Weighted Anderson clusters for the spin-½ Heisenberg polyacene strip

Each cell n ∈ ℤ has spins aₙ, bₙ, cₙ and dₙ of length ½ (ħ = 1), and

H = Σₙ [aₙ·cₙ + bₙ·dₙ + cₙ·aₙ₊₁ + dₙ·bₙ₊₁ + 1.5 aₙ·bₙ].

Bound the ground-state energy per cell, e, by sharing each coupling among its copies in a finite cluster, equally and then optimally.

Gaps and percentage ranges come from the printed, rounded bounds, and the ranges are rounded outwards (lower ends down, upper ends up).

If the translates of K add up to H, then e is at least K's lowest level. All bounds are verified and rounded outwards. On the consecutive sites c₁, d₁, a₂, b₂, c₂, d₂ (written c₁…d₂), equal shares give

K = a₂·c₂ + b₂·d₂ + c₁·a₂ + d₁·b₂ + (3/2) a₂·b₂.

The sectors of K begin at −(7 + 2√33)/8 ≈ −2.3111 for total spin 0 (5 multiplets), −2.178 for 1 (9), −1.350 for 2 (5) and 1.375 for 3 (1). So e ≥ −2.312.

On b₁…d₂, equal shares give

K = a₂·c₂ + (1/2) (b₁·d₁ + b₂·d₂) + c₁·a₂ + d₁·b₂ + (3/2) a₂·b₂.

The sectors of K begin at −2.281 for total spin ½ (14 multiplets), −2.084 for 3/2 (14), −1.219 for 5/2 (6) and 1.375 for 7/2 (1). So e ≥ −2.281.

The lowest multiplet has ⟨b₁·d₁⟩ = −0.53 and ⟨b₂·d₂⟩ = −0.41. To first order, moving part of a positive coupling to a copy with a higher mean raises the level. Optimizing and rounding gives

K = a₂·c₂ + 0.25 b₁·d₁ + 0.75 b₂·d₂ + c₁·a₂ + d₁·b₂ + 1.5 a₂·b₂.

The sectors of K begin at −2.263 for total spin ½, −2.072 for 3/2, −1.276 for 5/2 and 1.375 for 7/2. So e ≥ −2.263.

Matrix-product states of bond dimension χ give e ≤ −1.835 (χ = 2), −2.091 (χ = 4), −2.123 (χ = 8), −2.132 (χ = 16), −2.133 (χ = 32) and −2.134 (χ = 48). For 12 of the 32 clusters tried, picked by their results, the table has the lower bound with equal shares, that level's total spin, and the bound with optimized shares. A gap is the distance to −2.134 as a fraction of |e| ≈ 2.134.

cluster | spins | states | equal shares | total spin | gap | optimized | gap | time
c₁…d₂ | 6 | 64 | −2.312 | 0 | 8.3% | −2.312 | 8.3% | 0.01 s
b₁…d₂ | 7 | 128 | −2.281 | ½ | 6.9% | −2.263 | 6.0% | 0.01 s
a₁…d₂ | 8 | 256 | −2.398 | 0 | 12% | −2.258 | 5.8% | 0.05 s
a₁…a₃ | 9 | 512 | −2.406 | ½ | 13% | −2.225 | 4.3% | 0.08 s
a₁…b₃ | 10 | 1024 | −2.385 | 0 | 12% | −2.215 | 3.8% | 0.09 s
b₁…c₃ | 10 | 1024 | −2.290 | 1 | 7.3% | −2.198 | 3.0% | 0.1 s
c₁…d₃ | 10 | 1024 | −2.236 | 0 | 4.8% | −2.207 | 3.4% | 0.1 s
d₁…a₄ | 10 | 1024 | −2.290 | 1 | 7.3% | −2.198 | 3.0% | 0.1 s
b₁…d₃ | 11 | 2048 | −2.230 | ½ | 4.5% | −2.187 | 2.5% | 0.2 s
a₁…d₃ | 12 | 4096 | −2.297 | 0 | 7.6% | −2.183 | 2.3% | 0.3 s
a₁…a₄ | 13 | 8192 | −2.309 | ½ | 8.2% | −2.172 | 1.8% | 0.5 s
b₁…c₄ | 14 | 16384 | −2.244 | 1 | 5.2% | −2.165 | 1.5% | 1 s

So −2.165 ≤ e ≤ −2.134. The lower bound comes from the row b₁…c₄, whose shares are listed below. Optimized, a₁…a₃ already beats the −2.230 of eleven spins with equal shares. On b₁…d₃ optimizing gains 0.043. With the rest kept equal, reweighting aₙ·cₙ, bₙ·dₙ, cₙ·aₙ₊₁ and dₙ·bₙ₊₁ alone recovers 97% of the unrounded gain; aₙ·bₙ alone, 2% (separate gains need not add up).

On b₁…c₄, the rounded shares below, listed from left to right, prove e ≥ −2.165. At the optimum, some state of the lowest level gives all copies of a term one mean. The means are uncertified.

term | copies' means at equal shares | new shares | common mean at the optimum | trial state
aₙ·cₙ | −0.36, −0.38, −0.42 | 0.39, 0.5, 0.11 | −0.389 | −0.383
bₙ·dₙ | −0.68, −0.45, −0.35 | 0.07, 0.48, 0.45 | −0.400 | −0.383
cₙ·aₙ₊₁ | −0.44, −0.38, −0.35 | 0.25, 0.54, 0.21 | −0.398 | −0.383
dₙ·bₙ₊₁ | −0.23, −0.36, −0.49 | 0.36, 0.55, 0.09 | −0.390 | −0.383
aₙ·bₙ | −0.40, −0.41, −0.42 | 0.56, 0.82, 0.12 | −0.391 | −0.402

The classical energy is −1.375, so fluctuations deepen it by 55.2 to 57.5%. Linear spin-wave theory gives −2.0798, above [−2.165, −2.134].

With coupling J on aₙ·bₙ, the cluster b₁…d₂ has these rounded best shares. The upper bounds use χ ≤ 16.

J | equal-share bound | shares of bₙ·dₙ | e ≥ | e ≤
0.375 | −2.017 | 0.25, 0.75 | −2.016 | −1.801
0.75 | −2.069 | 0.25, 0.75 | −2.065 | −1.881
2.25 | −2.618 | 0.25, 0.75 | −2.575 | −2.475
3 | −3.040 | 0.1, 0.9 | −2.9595 | −2.882